Adding strictly correlated electrons to 7 sites of a square lattice

A finite lattice model has any number of electrons, at most one per site. The sites are A (1,0), B (2,0), C (0,1), D (1,1), E (2,1), F (3,1), G (1,2):

    A B
  C D E F
    G

The screened pair energy 120 exp(−r/5)/r is rounded to w = 98, 64, 40, 34, 22 at squared distances r² = 1, 2, 4, 5, 9. For 0 ≤ x ≤ 1 the mean occupations are ρ = A x, B 0.2, C 0.4, D 0.7, E 0.4, F x, G 0.9. A plan is a mixture of configurations (lists of occupied sites) with these means, and V(x) is the least mean repulsion of any plan.

The pair energies are
   B  C  D  E  F  G
A 98 64 98 64 34 40
B    34 64 98 64 34
C       98 40 22 64
D          98 40 98
E             98 64
F                34

Lower bounds. For a potential u on the sites, let c be the least of repulsion minus summed u over the 128 configurations. Averaging over a plan gives V(x) ≥ c + Σ u_i ρ_i(x), a line of slope u_A + u_F. Each u below is optimal at the stated x, and a configuration that attains c is in brackets.
1. At x = 0, u = (138, 98, 138, 218, 150, 74, 150) has c = 236 − 506 = −270 (ADG) and Σuρ = 422.4 + 212x, so V ≥ 152.4 + 212x.
2. At x = 1, u = (290, 260, 224, 348, 304, 194, 216) has c = 604 − 1308 = −704 (ABDFG) and Σuρ = 701.2 + 484x, so V ≥ −2.8 + 484x.
3. Lines 1 and 2 cross at x ≈ 0.57, where u = (172, 162, 168, 254, 216, 138, 182) has c = 336 − 738 = −402 (ACEG) and Σuρ = 527.6 + 310x, so V ≥ 125.6 + 310x.
4. Lines 1 and 3 cross at x ≈ 0.27, where u = (168, 128, 168, 250, 182, 104, 182) has c = 336 − 700 = −364 (ACEG) and Σuρ = 504.4 + 272x, so V ≥ 140.4 + 272x.
5. Lines 2 and 3 cross at x ≈ 0.74, where u = (234, 224, 198, 316, 298, 188, 210) has c = 524 − 1128 = −604 (ACEFG) and Σuρ = 653.4 + 422x, so V ≥ 49.4 + 422x.
6. Lines 3 and 4 cross at x ≈ 0.39, where u = (172, 132, 168, 254, 186, 108, 182) has c = 336 − 708 = −372 (ACEG) and Σuρ = 509.6 + 280x, so V ≥ 137.6 + 280x.
7. Lines 3 and 5 cross at x ≈ 0.68, where u = (174, 164, 168, 254, 238, 160, 180) has c = 336 − 760 = −424 (ACEG) and Σuρ = 535 + 334x, so V ≥ 111 + 334x.
8. Lines 2 and 5 cross at x ≈ 0.84, where u = (270, 260, 198, 316, 298, 188, 210) has c = 604 − 1244 = −640 (ABDFG) and Σuρ = 660.6 + 458x, so V ≥ 20.6 + 458x.
9. Lines 3 and 7 cross at x ≈ 0.61, where u = (172, 162, 168, 254, 236, 158, 182) has c = 336 − 758 = −422 (ACEG) and Σuρ = 535.6 + 330x, so V ≥ 113.6 + 330x.

Upper bounds. At both ends, and wherever the highest line changes, a plan attains it:
x = 0: 0.4 DG + 0.3 CEG + 0.2 BDG + 0.1 CDE costs 0.4·98 + 0.3·168 + 0.2·196 + 0.1·236 = 152.4.
Lines 1 and 4, x = 12/60 = 0.2: 0.3 CEG + 0.2 ADG + 0.2 BDG + 0.2 DFG + 0.1 CDE costs 0.3·168 + 0.2·236 + 0.2·196 + 0.2·172 + 0.1·236 = 194.8.
Lines 4 and 6, x = 2.8/8 = 0.35: 0.35 DFG + 0.3 ACEG + 0.2 BDG + 0.1 CDE + 0.05 ADG costs 0.35·172 + 0.3·336 + 0.2·196 + 0.1·236 + 0.05·236 = 235.6.
Lines 6 and 3, x = 12/30 = 0.4: 0.3 ACEG + 0.3 DFG + 0.2 BDG + 0.1 ADFG + 0.1 CDE costs 0.3·336 + 0.3·172 + 0.2·196 + 0.1·344 + 0.1·236 = 249.6.
Lines 3 and 9, x = 12/20 = 0.6: 0.3 ACEG + 0.3 ADFG + 0.2 BDFG + 0.1 CDE + 0.1 DFG costs 0.3·336 + 0.3·344 + 0.2·334 + 0.1·236 + 0.1·172 = 311.6.
Lines 9 and 7, x = 2.6/4 = 0.65: 0.4 ADFG + 0.25 ACEG + 0.2 BDFG + 0.1 CDE + 0.05 CEFG costs 0.4·344 + 0.25·336 + 0.2·334 + 0.1·236 + 0.05·322 = 328.1.
Lines 7 and 5, x = 61.6/88 = 0.7: 0.4 ADFG + 0.3 ACEG + 0.2 BDFG + 0.1 CDEF costs 0.4·344 + 0.3·336 + 0.2·334 + 0.1·396 = 344.8.
Lines 5 and 8, x = 28.8/36 = 0.8: 0.5 ADFG + 0.2 ACEFG + 0.1 ACEG + 0.1 BCDE + 0.1 BDFG costs 0.5·344 + 0.2·524 + 0.1·336 + 0.1·432 + 0.1·334 = 387.
Lines 8 and 2, x = 23.4/26 = 0.9: 0.5 ADFG + 0.3 ACEFG + 0.1 ABDFG + 0.1 BCDE costs 0.5·344 + 0.3·524 + 0.1·604 + 0.1·432 = 432.8.
x = 1: 0.4 ADFG + 0.3 ACEFG + 0.2 ABDFG + 0.1 ACDEF costs 0.4·344 + 0.3·524 + 0.2·604 + 0.1·656 = 481.2.
Mixing neighbouring plans attains it in between, so V is exact throughout. Its greatest sag below its end-to-end chord is 38.08, and relative to that the largest gap was 76% with 2 lines, 17% with 3 or 4, 4.5% with 5 or 6, 4.0% with 7 and 0.44% with 8.

At a kink two potentials are optimal, so their difference stops a combination of counts n from fluctuating:
x | slope | in every optimal plan
0.2 | 212 → 272 | 16n(DEG) + 15n(ABCF) = 47
0.35 | 272 → 280 | n(ABDEF) = 2
0.4 | 280 → 310 | n(BEF) = 1
0.6 | 310 → 330 | n(EF) = 1
0.65 | 330 → 334 | n(ABEF) − n(G) = 1
0.7 | 334 → 422 | 31n(D) + 30n(ABE) + 15n(CG) + 14n(F) = 90, and also n(CFG) = 2
0.8 | 422 → 458 | n(AB) = 1
0.9 | 458 → 484 | 16n(D) + 13n(C) + 10n(A) + 3n(EFG) = 32, and also n(ACD) = 2
For any bias b between 334 and 422, V(x) − bx is least at x = 0.7. Of the slope's overall rise of 272, the kinks where the total number is sharp carry 60 at x = 0.2 (three electrons) and 88 at x = 0.7 (four electrons).